Frustrating spins 2 on a pair of edge-sharing tetrahedra

All 6 sites have spin s = 2. H = Σ J Sᵢ·Sⱼ over 11 bonds:
J = 3 on 2–3, 2–4, 2–5, 2–6
J = 1 on 1–2
J = x on 1–3, 1–4, 1–5, 1–6, 3–4, 5–6
As x rises from 0, bound the first point x* at which the ground state's total spin changes.

Bounds are rounded outwards (lower ones down, upper ones up), and the intercepts and slopes of the states' lines are rounded up. Percentages come from the printed bounds.

Write H = A + xB. For x ≤ 0, Lieb–Mattis applies to the sublattices {1,3,4,5,6} and {2}, of spins 5×2 = 10 and 2, so S = 8. Let E be the lowest energy with S = 8, and F that of the other 12 sectors. Certified diagonalization (<0.1 s) gives, at x = 0:
S | multiplets | energy ≥ | slope ⟨B⟩ ≤
4 | 285 | −50.001 | −9.999
5 | 240 | −51.612 | −3.261
6 | 180 | −53.448 | 4.647
7 | 120 | −55.476 | 13.681
8 | 70 | −57.668 | 23.807
9 | 35 | −34.537 | 23.715
10 | 15 | −8.569 | 23.722
11 | 5 | 20.269 | 23.820
The 5 sectors left out have energy ≥ −44.001.

Split B into solvable pieces, with S(…) summing spins:
  0.5 S(1,3,4)² ≥ 0; likewise S(1,5,6)²
Subtract the squares' s(s+1) terms, 3×6 = 18. So B ≥ −18. By Weyl, F ≥ −55.476 − 18x while E's state at x = 0 gives E ≤ −57.667 + 23.807x, so x* ≥ 2.191/41.807 ≥ 0.0524.

E and F are concave, so they lie above their chords and below their states' lines ⟨A⟩ + x⟨B⟩. The spin holds while one of E's lines is under F's chords, and has changed once one of F's lines is under E's chords. A coarse scan first finds the spin changed at x = 0.5, so start there.
x = 0.5: E ≥ −45.79 with line −57.634 + 23.691x, and F ≥ −55.001 (S = 4) with line −49.999 − 9.999x.
  −57.667 + 23.807x minus F's chord is −2.191 at 0 and 9.2375 at 0.5, so x* ≥ 0.5×2.191/11.4285 ≥ 0.095.
  S = 7's line from x = 0, −55.475 + 13.681x, minus E's chord is 2.193 at 0 and −2.8445 at 0.5, so x* ≤ 0.5×2.193/5.0375 ≤ 0.22.
x = 0.15: E ≥ −54.099 with line −57.665 + 23.78x, and F ≥ −53.427 (S = 7) with line −55.471 + 13.639x.
  [0, 0.15] is safe: at worst, at 0.15, −54.098 < −53.427.
  −57.665 + 23.78x minus F's chord is −0.671 at 0.15 and 9.226 at 0.5, so x* ≥ 0.15 + 0.35×0.671/9.897 ≥ 0.173.
  −55.471 + 13.639x minus E's chord is 0.67385 at 0.15 and −2.8615 at 0.5, so x* ≤ 0.15 + 0.35×0.67385/3.53535 ≤ 0.217.
x = 0.25: E ≥ −51.722 with line −57.66 + 23.759x, and F ≥ −52.501 (S = 4) with line −49.999 − 9.999x.
  −57.665 + 23.78x minus F's chord is −0.671 at 0.15 and 0.781 at 0.25, so x* ≥ 0.15 + 0.1×0.671/1.452 ≥ 0.196.
x = 0.21: E ≥ −52.6718 with line −57.6628 + 23.7671x, and F ≥ −52.6084 (S = 7) with line −55.4685 + 13.62x.
  [0.15, 0.21] is safe: at worst, at 0.21, −52.671 < −52.609.
  −57.6628 + 23.7671x minus F's chord is −0.063309 at 0.21 and 0.779975 at 0.25, so x* ≥ 0.21 + 0.04×0.063309/0.843284 ≥ 0.2130.
  −55.4685 + 13.62x minus E's chord is 0.0635 at 0.21 and −0.3415 at 0.25, so x* ≤ 0.21 + 0.04×0.0635/0.405 ≤ 0.2163.
x = 0.218: E ≥ −52.4817 with line −57.6625 + 23.7654x, and F ≥ −52.4994 (S = 7) with line −55.4679 + 13.6174x.
  −57.6625 + 23.7654x minus F's chord is −0.063366 at 0.21 and 0.0177572 at 0.218, so x* ≥ 0.21 + 0.008×0.063366/0.0811232 ≥ 0.2162.

So 0.2162 ≤ x* ≤ 0.2163. The width is 0.046% of the lower end, and Weyl's bound reached 24% of that end. To first order in x, S = 7 would cross at (−55.476 + 57.668)/(23.807 − 13.681) ≈ 0.216. Classical spins start to cant near 0.231. Further diagonalization finds a ground state with S = 7 at x = 0.217; S = 4 at x = 0.5, 1, 1.5 and 2; S = 2, 3 or 4 (tied to rounding) at x = 3; S = 2 at x = 5; S = 0 at x = 10.